8 repelling beads joined by 12 springs

Classical beads a to h move in three dimensions. Each of the springs ab, ad, bc, bd, bg, cd, de, ef, eg, eh, fg, gh has the energy r²/2, and each of the 28 pairs of beads adds 1/r², r being their distance. Springs can cross. Enclose the lowest energy E₀.

Bounds are rounded outwards (lower ones down, upper ones up), the best c down, and energies in other dimensions up. Unless stated otherwise, gaps come from the printed bounds.

For any w > 0, 1/r² ≥ m(w) − wr²/2 with m = √(2w), and equality at w = 2/r⁴. Giving each pair a weight w leaves Σ m(w) plus a quadratic form in the positions, with the matrix Ω = L − L(w), where L is the springs' graph Laplacian and L(w) that of the weights. So Ω ⪰ 0 proves E₀ ≥ Σ m(w).

Equal weights. The degrees are 2, 4, 2, 4, 4, 2, 4, 2, and det(λ − L) = λ(λ − 2)²(λ − 4)²(λ − 6)(λ² − 6λ + 4). Its lowest nonzero root, 0.76393, must cover the eigenvalue 8w of L(w), so w = 0.09549 (rounded down) and E₀ ≥ 12.23.

Paths. There are 12, 12, 4 pairs at graph distances D = 1, 2, 3. Try w = c/D⁴. By Cauchy–Schwarz a pair's r² is at most D times the sum of r² along a shortest path, so it loads each spring there by c/D³, shared equally among such paths. The loads, divided by c, are
bg de: 1 + 5/8 + 2/27 = 1.6991
ab ad bc cd ef eh fg gh: 1 + (3/2)/8 + 1/27 = 1.2245
bd eg: 1 + 1/8 = 1.125
Loads up to 1 keep Ω ⪰ 0, so c ≈ 0.589. The unrounded c gives m ≈ 1.0849, 0.2712, 0.1205 and E₀ ≥ 16.75. Testing Ω directly allows c = 0.7106, for 18.41.

Free weights. E is convex in the Gram matrix of the beads, so its minimum in 7 dimensions is easy to find, and its unrounded distances give the best w, here rounded down.
pairs | D | r | w | m | r in 3D
ab ad bc cd ef eh fg gh | 1 | 1.284 | 0.735 | 1.2124 | 1.28
bd eg | 1 | 1.175 | 1.04 | 1.4422 | 1.17
bg de | 1 | 1.476 | 0.421 | 0.9176 | 1.48
ac fh | 2 | 1.810 | 0.186 | 0.6099 | 1.79
ae ag bf bh ce cg df dh | 2 | 2.425 | 0.0577 | 0.3397 | 2.43
be dg | 2 | 1.886 | 0.157 | 0.5604 | 1.89
af ah cf ch | 3 | 3.141 | 0.0205 | 0.2025 | 2.89–3.40
Ω has the diagonal 0.188, 0.797, 0.188, 0.797, 0.797, 0.188, 0.797, 0.188, and exact elimination finds only the positive pivots 0.188, 0.422, 0.003, 0.152, 0.03, 0.006, 0.003. So E₀ ≥ 20.287. Weights of 14 digits (<0.01 s) give 20.310, and with the best of 150 descents in 3D,
20.310 ≤ E₀ ≤ 20.323.

Relative to the upper bound, the gap is 40% with equal weights, 18% with paths, 9.4% with the best c and 0.064% with free weights. The relaxed optimum spans 4 dimensions (numerically), with Σx² = 10.4, 1.64, 1.64, 1.38 along its principal axes. The trial has Σx² = 10.5, 3.22, 1.38. Of the gap, from unrounded values, 0.6% is the quadratic form Ω, and the tangents lose 99.4%, led by the rows of af (97.1%) and ac (1.7%). The best energies found in 1D (29.229) and in 2D (21.598) obey the same bound.